Bose–Hubbard model on the simple cubic lattice at filling 2

Each site of the infinite simple cubic lattice holds any number of bosons, n = b†b. A site has 6 neighbours.
H = −Σ_⟨ij⟩ K_ij + Σ u_i, with K_ij = b_i†b_j + h.c. and u = 30n(n − 1).
Bound e, the lowest energy per site at mean density ⟨n⟩ = 2.

Bounds and percentage ranges are rounded outwards (lower ends down, upper ends up). Gaps and other percentages come from the printed numbers.

Anderson's bound writes H as a sum of overlapping cluster Hamiltonians h, each at least its lowest level. A chemical potential handles the density: replacing u by v = u − 70n shifts e by −140. Each h conserves N = Σ n, so small N can be diagonalized (levels at or near the minimum are rounded down, to certified floors). For the tail of large N, h is bounded by a sum of one-site floors, since ±K_ij ≤ n_i + n_j.
A bond has h = −K₁₂ + (1/6)(v₁ + v₂). On |2, 2⟩, |3, 1⟩, |4, 0⟩ (symmetrized) it is [−80/3, −2√3, 0; −2√3, −50/3, −2; 0, −2, 40/3]. For N = 0…4 the lowest levels are 0, −12.667, −23.718, −27.136, −27.7582. For whole n the floor is 5n² − (53/3)n ≥ 8n − 32 on each end, so h ≥ 8N − 64, which is at least −24 from N = 5 on. So e ≥ 140 + 3 × (−27.7582) ≥ 56.725.

For the star of bonds around a site, let h be 0.73u − 64.2n at the centre, plus the mean of 0.27u − 19.8n − 3K over its 6 neighbours. For N = 0…17 the lowest levels are 0, −64.225, −84.774, −88.4, −91.927, −95.353, −98.672, −101.874, −104.938, −106.131, −107.115, −107.906, −108.503, −108.888, −109.0066, −107.751, −106.173, −104.323, and none is below −102.211 from there to N = 20. For whole n the floor is 21.9n² − 89.1n ≥ 3n − 96.6 on the centre and 1.35n² − 5.15n ≥ 3n − 12.3 on each of 6 tips, so h ≥ 3N − 170.4, which is at least −107.4 from N = 21 on. The stars add up to H with u replaced by u − 84n, so e ≥ 168 − 109.0066 ≥ 58.993.

Trial states bound e from above. The best Gutzwiller product of one-site states that was found has n = 2. On-site energy 60 and hopping 0 give e ≤ 60.000. Products of clusters of 2 sites, holding 1/6 of the bonds, give 59.901. Those of 4 sites, holding 1/3 of the bonds, give 59.799. A pair gas starts from n = 2 everywhere, with energy 60. Exciting a bond to (|3, 1⟩ + |1, 3⟩)/√2 costs Δ = 60, with matrix element τ = 2√3. Let ψ be the square root of a distribution that excites disjoint bonds with weight y² each, y = 0.056. As ψ ≥ 0 and no off-diagonal element of H is positive, other hops can be dropped, and a bond that is excited with probability w adds at most w(Δ − 2τ/y). The monomer–dimer recursion gives w ≥ 0.003032. With 3 bonds per site that adds at most −0.579, so e ≤ 59.421.

In the table, a cluster's bonds first have equal weights within a class, each with its share of its ends. Then each u, n and bond gets its own weight. The chemical potential is optimized for every entry. Sectors up to the listed N are certified one by one, on symmetric states, which hold the lowest level by Perron–Frobenius. Gaps from the reweighted bounds to 59.421 are relative to T = 1.13, the size of the retained hopping energy in the pair gas.
clusters | sites | N ≤ | states in the largest sector | e ≥ (equal) | e ≥ (reweighted) | gap | seconds
bonds | 2 | 24 | 13 | 56.725 | 56.725 | 239% | 0.04
4-rings | 4 | 12 | 72 | 58.102 | 58.102 | 117% | 0.04
two 4-rings on one bond | 6, 6 | 17 | 6666 | 58.406 | 58.582 | 74% | 3
stars | 7 | 20 | 1513 | 58.819 | 58.994 | 38% | 0.7

Once averaged over the lattice's symmetries, a state has the same ⟨n⟩, ⟨u⟩ and ⟨K⟩ throughout each class, and reweighting exploits that. The optimum of the equally weighted stars has these uncertified averages:
part | averages | its best share of the class's u or K
α: 1 site of degree 6 | ⟨n⟩ = 2.00, ⟨u⟩ = 62.17 | 0.73
β: 6 sites of degree 1 | ⟨n⟩ = 2.00, ⟨u⟩ = 60.84 | 0.27
6 bonds α–β | ⟨K⟩ = 0.90 | 1.00
After reweighting, ⟨u⟩ = 61.59 on sites and ⟨K⟩ = 0.87 on bonds. Leaving the weights of n or of u unoptimized gives 58.860 or 58.819. With all weights free, also making equivalent sites agree on every P(n) up to n = 5 adds nothing visible. At the reweighted optimum (58.994) the 7-site cluster has N = 14. Thus 58.994 ≤ e ≤ 59.421, and the Gutzwiller bound is too high by 51% to 90% of T.

With the hopping scaled by s, using reweighted stars:
s | e ≥ | Gutzwiller e ≤ | its largest |⟨b⟩|
1/4 | 59.958 | 60.000 | 0
1/2 | 59.810 | 60.000 | 0
3/4 | 59.510 | 60.000 | 0
5/4 | 58.190 | 59.607 | 0.71
3/2 | 57.061 | 58.617 | 0.89
2 | 53.964 | 55.676 | 1.06
As e is concave in s, the true hopping energy at s = 1 is at least (57.061 − 59.421)/0.5 = −4.72 and at most (59.421 − 59.81)/0.5 = −0.778.